Fermions at fillings 1/3, 4/9 and 3/5 of the lowest Landau level, with V₁ = 1, V₃ = 0.3, V₅ = 0.5 and V₇ = 0.3

Spin-polarized fermions on the infinite plane are confined to the lowest Landau level, with ν particles per flux quantum. A pair with relative angular momentum m costs Vₘ, with V₁ = 1, V₃ = 0.3, V₅ = 0.5 and V₇ = 0.3, and all others zero. We bound e, the least energy per particle, in this projected model.

Bounds are rounded outwards: lower ones down, and upper ones (the trial states' energies) up. Gaps and percentages come from the printed numbers.

The guiding centres Rⱼ have a structure factor s = ⟨|Σⱼ exp(ik·Rⱼ)|²⟩/N ≥ 0, averaged over angles and without the mean density's peak. Write x = k² and [f] = ∫s f exp(−x/2) dx. A particle has on average aₘ = 2ν − 2(−1)ᵐ + [Lₘ] ≥ 0 partners of relative angular momentum m, with Laguerre's Lₘ(x). The statistics make aₘ = 0 for even m. Pairs of holes can't be negative in number either, so aₘ ≥ 8 − 4/ν for odd m. With U = L₁ + 0.3L₃ + 0.5L₅ + 0.3L₇ = 21/10 − (13/2)x + (61/10)x² − (79/30)x³ + (13/24)x⁴ − (17/300)x⁵ + (7/2400)x⁶ − (1/16800)x⁷, e = ½ΣVₘaₘ = 2.1ν + 2.1 + [U]/2. Since s ≥ 0, any W ≤ U has [W] ≤ [U]. A certificate is a W whose moment the constraints bound from below. Interval arithmetic proves each inequality for all x > 0.

Those are the pair constraints. For three-fermion operators O, ⟨O†O + OO†⟩ ≥ 0 gives matrix conditions on the same unknowns. T2 is for a pair with odd m and a hole with angular momentum j about it, up to some m + j. Its diagonal is aₘ/4 + [ψ] ≥ 1, where ψ = 2(i!/(i + l)!) xˡ Lᵢ⁽ˡ⁾(x)² exp(−x/2), i = min(m, j) and l = |m − j|. T1 is for three particles, up to some total angular momentum, and starts with 3a₁ + a₃ ≥ 16 − 16/(3ν).

ν = 1/3. Use T2 for m = 5 and j = 3, with ψ = (1/10)x²(10 − 10x + (5/2)x² − (1/6)x³)² exp(−x/2). The optimum with pair constraints alone violates it, with a₅/4 + [ψ] = 0.675.
W = −0.898L₀ + 0.398L₁ − 0.522L₂ − 0.285L₄ + 0.3425L₅ − 0.124L₆ + 0.204L₇ − 0.045L₈ + 0.012L₁₀ + 0.006L₁₁ + 0.174ψ = −0.9115 − 0.4365x + 3.227x²/2 − 6.855x³/6 + 8.0575x⁴/24 − 7.1585x⁵/120 + 5.336x⁶/720 − 3.264x⁷/5040 + 1.485x⁸/40320 − 0.45x⁹/362880 + 0.078x¹⁰/3628800 − 0.006x¹¹/39916800 + 0.174ψ ≤ U

x | 0.5 | 1 | 1.4 | 2 | 3.4 | 5.1 | 7 | 10
U | 0.0780 | −0.4455 | −0.4724 | −0.5343 | −2.153 | −4.788 | −5.466 | −14.80
W | −0.7436 | −0.5367 | −0.4734 | −0.5620 | −2.154 | −4.790 | −5.952 | −16.24

So [W] = −5.451 + 1.823ν + 0.398a₁ + 0.299a₅ + 0.204a₇ + 0.006a₁₁ + 0.174(a₅/4 + [ψ] − 1), and e ≥ 2.8 − 1453/600 = 227/600.

ν = 4/9. Use T2 for m = 5 and j = 1, with ψ = (1/60)x⁴(5 − x)² exp(−x/2). The optimum with pair constraints alone violates it, with a₅/4 + [ψ] = 0.501.
W = −1.972L₀ − 0.967L₂ − 0.443L₄ + 0.132L₅ − 0.183L₆ + 0.3L₇ + 0.528ψ = −3.133 + 2.044x + 1.25x²/2 − 6.388x³/6 + 7.972x⁴/24 − 5.334x⁵/120 + 1.917x⁶/720 − 0.3x⁷/5040 + 0.528ψ ≤ U

x | 0.5 | 1 | 2.2 | 4 | 5.6 | 7 | 10 | 17
U | 0.078 | −0.445 | −0.631 | −3.222 | −5.166 | −5.466 | −14.80 | −525
W | −2.060 | −1.153 | −0.632 | −3.343 | −5.167 | −6.147 | −26.11 | −525

So [W] = −7.466 + 6.266ν + 0.3a₇ + 0.528(a₅/4 + [ψ] − 1), and e ≥ 91/30 − 4213/1800 = 1247/1800.

ν = 3/5.
W = −1.43L₀ + 0.11L₁ − 0.62L₂ − 0.22L₄ + 0.37L₅ − 0.05L₆ + 0.3L₇ = −1.54 − 1.64x + 7.31x²/2 − 12.32x³/6 + 11.38x⁴/24 − 6.37x⁵/120 + 2.05x⁶/720 − 0.3x⁷/5040 ≤ U

x | 0.5 | 1 | 2.3 | 4 | 5.4 | 7 | 10 | 17.6
U | 0.078 | −0.445 | −0.698 | −3.222 | −5.042 | −5.466 | −14.80 | −749
W | −1.675 | −1.154 | −0.706 | −3.317 | −5.069 | −5.963 | −20.46 | −752

So [W] = −3.312 + 0.11(a₁ − 4/3) + 0.37(a₅ − 4/3) + 0.3(a₇ − 4/3), and e ≥ 3.36 − 1.656 = 1.704.

Upper bounds come from Hartree–Fock states. Uniform occupation gives 2νΣVₘ, and each density wave adds its direct energy less its exchange. Laughlin's 1/p state has aₘ = 0 for m < p, so its energy is at most the largest that the constraints then allow. One crystal that converged poorly is left out.

State | ν = 1/3 | ν = 4/9 | ν = 3/5
uniform occupation | 1.400 | 1.867 | 2.520
stripes | 0.979 (period 3.1) | 1.477 (period 3.1) | 2.247 (period 3.1)
triangular Wigner crystal | 1.099 | 1.470 | 2.277 (of holes)
triangular crystal of 2-particle bubbles | 1.086 | 1.647 | 2.351 (of holes)
triangular crystal of 3-particle bubbles | 1.098 | 1.572 | 2.315 (of holes)
Laughlin fluid | 1.225 (1/3) | – | –
triangular crystal of 4-particle bubbles | – | 1.615 | 2.366 (of holes)
domains of Laughlin's 1/3 and 2/3 | – | 1.969 | 2.548

Optimized lower bounds follow, first from the pair constraints up to a given m, and last with one group of them left out.

Constraints | ν = 1/3 | ν = 4/9 | ν = 3/5 | Time
m ≤ 7 | 0.243 | 0.640 | 1.710 | 0.04 s
m ≤ 11 | 0.354 | 0.669 | 1.759 | 0.07 s
m ≤ 15 | 0.359 | 0.669 | 1.761 | 0.08 s
m ≤ 19 | 0.367 | 0.673 | 1.765 | 0.09 s
pairs and T1 to 15 | 0.367 | 1.011 | 1.861 | 0.2 s
pairs and T2 to 4 | 0.367 | 0.673 | 1.765 | 0.1 s
pairs and T2 to 10 | 0.429 | 1.019 | 1.910 | 0.6 s
pairs and T1 to 15 and T2 to 16 | 0.481 | 1.094 | 1.964 | 1.4 s
m ≤ 19 without aₘ ≥ 0 | −0.191 | 0.540 | 1.765 | –
m ≤ 19 without hole pairs | – | – | 1.570 | –

With gaps relative to the best trial energy:
At ν = 1/3, 0.481 ≤ e ≤ 0.979 (51%); T1 and T2 close 19% of the gap that pairs leave.
At ν = 4/9, 1.094 ≤ e ≤ 1.470 (26%); T1 and T2 close 53% of the gap that pairs leave.
At ν = 3/5, 1.964 ≤ e ≤ 2.247 (13%); T1 and T2 close 41% of the gap that pairs leave.

The first amplitudes at the relaxations' optima are uncertified, and 0 means under 0.0005.

m | 1 | 3 | 5 | 7
ν = 1/3: aₘ with pair constraints | 0 | 2.45 | 0 | 0
with T1 and T2 | 0 | 2.79 | 0.25 | 0
in the best trial state | 0.60 | 1.86 | 0.96 | 1.05
ν = 4/9: aₘ with pair constraints | 0 | 4.49 | 0 | 0
with T1 and T2 | 0.57 | 3.12 | 1.02 | 0.58
in the best trial state | 0.83 | 2.32 | 2.05 | 1.29
ν = 3/5: aₘ with pair constraints | 1.33 | 3.77 | 1.33 | 1.33
with T1 and T2 | 1.53 | 3.37 | 1.85 | 1.54
in the best trial state | 1.91 | 2.77 | 2.20 | 2.18